Bosons with pair hopping on the diamond lattice at filling 1

Each site of the infinite diamond lattice holds any number of bosons, n = b†b. A site has 4 neighbours.
H = −Σ_⟨ij⟩ K_ij + Σ u_i, with K_ij = b_i†b_j + ½b_i†²b_j² + h.c. and u = 6n(n − 1).
Bound e, the lowest energy per site at mean density ⟨n⟩ = 1.

Bounds and percentage ranges are rounded outwards (lower ends down, upper ends up). Gaps and other percentages come from the printed numbers.

Anderson's bound writes H as a sum of overlapping cluster Hamiltonians h, each at least its lowest level. Single bonds need no chemical potential here. Each h conserves N = Σ n, so small N can be diagonalized (levels at or near the minimum are rounded down, to certified floors). For the tail of large N, h is bounded by a sum of one-site floors, since K_ij ≤ κ_i + κ_j with κ = ½n + ½n².
A bond has h = −K₁₂ + ¼(u₁ + u₂). On |1, 1⟩, |2, 0⟩ (symmetrized) it is [0, −2; −2, 2]. For N = 0…2 the lowest levels are 0, −1, −1.2361. For whole n the floor is n² − 2n ≥ n − 2 on each end, so h ≥ N − 4, which is at least −1 from N = 3 on. So e ≥ 2 × (−1.2361) ≥ −2.473.

For the star of bonds around a site, let h be 0.59u − 1.47n at the centre, plus the mean of 0.41u − 0.04n − 2K over its 4 neighbours. For N = 0…10 the lowest levels are 0, −1.978, −2.591, −2.994, −3.21, −3.214, −2.948, −2.44, −1.706, −0.748, 0.438. For whole n the floor is 2.54n² − 6.01n ≥ n − 4.47 on the centre and 0.365n² − 0.875n ≥ n − 2.34 on each of 4 tips, so h ≥ N − 13.83, which is at least −2.83 from N = 11 on. The stars add up to H with u replaced by u − 1.51n, so e ≥ 1.51 − 3.214 ≥ −1.704.

Trial states bound e from above. The best Gutzwiller product of one-site states that was found has probabilities P(0), P(1), … ≈ 0.203, 0.617, 0.158, 0.020, 0.002, <0.001, … with |⟨b⟩| = 0.91. From its unrounded amplitudes, on-site energy 2.7394 and hopping −3.964 give e ≤ −1.224. Products of clusters of 2 sites, holding 1/4 of the bonds, give −1.253. Those of 4 sites, holding 3/8 of the bonds, give −1.269.

In the table, a cluster's bonds first have equal weights within a class, each with its share of its ends. Then each u, n and bond gets its own weight. The chemical potential is optimized for every entry. Sectors up to the listed N are certified one by one, on symmetric states, which hold the lowest level by Perron–Frobenius. A double star is a bond and every bond that touches it. Gaps from the reweighted bounds to −1.269 are relative to T = 3.93, the size of the hopping energy in the cluster product.
clusters | sites | N ≤ | states in the largest sector | e ≥ (equal) | e ≥ (reweighted) | gap | seconds
bonds | 2 | 24 | 13 | −2.473 | −2.473 | 31% | 0.09
stars | 5 | 11 | 121 | −1.723 | −1.704 | 11% | 0.3
hexagons | 6 | 11 | 392 | −1.745 | −1.745 | 12% | 0.3
double stars | 8 | 17 | 11514 | −1.615 | −1.572 | 7.7% | 5

Once averaged over the lattice's symmetries, a state has the same ⟨n⟩, ⟨u⟩ and ⟨K⟩ throughout each class, and reweighting exploits that. The optimum of the equally weighted double stars has these uncertified averages:
part | averages | its best share of the class's u or K
α: 2 sites of degree 4 | ⟨n⟩ = 1.00, ⟨u⟩ = 2.40 | 0.70
β: 6 sites of degree 1 | ⟨n⟩ = 1.00, ⟨u⟩ = 2.09 | 0.30
1 bond α–α | ⟨K⟩ = 1.77 | 0.29
6 bonds α–β | ⟨K⟩ = 1.97 | 0.71
After reweighting, ⟨u⟩ = 2.36 on sites and ⟨K⟩ = 1.96 on bonds. Leaving the weights of n, of u or of the bonds unoptimized gives −1.580, −1.603 or −1.606. With all weights free, also making equivalent sites agree on every P(n) up to n = 4 adds nothing visible. At the reweighted optimum (−1.572) the 8-site cluster has N = 8, and P(n) ≈ 0.181, 0.653, 0.151, 0.014, 0.001, <0.001, … on a site of degree 4, against 0.199, 0.624, 0.157, 0.019, 0.001, <0.001, … in the cluster product. Thus −1.572 ≤ e ≤ −1.269, and the Gutzwiller bound is too high by 1.1% to 8.9% of T.

With the hopping scaled by s, using reweighted stars:
s | e ≥ | Gutzwiller e ≤ | its largest |⟨b⟩|
1/4 | −0.053 | 0.000 | 0
1/2 | −0.283 | 0.000 | 0
3/4 | −0.830 | −0.371 | 0.78
5/4 | −2.780 | −2.307 | 0.95
As e is concave in s, the true hopping energy at s = 1 is at least (−2.78 + 1.269)/0.25 = −6.044 and at most (−1.269 + 0.283)/0.5 = −1.972.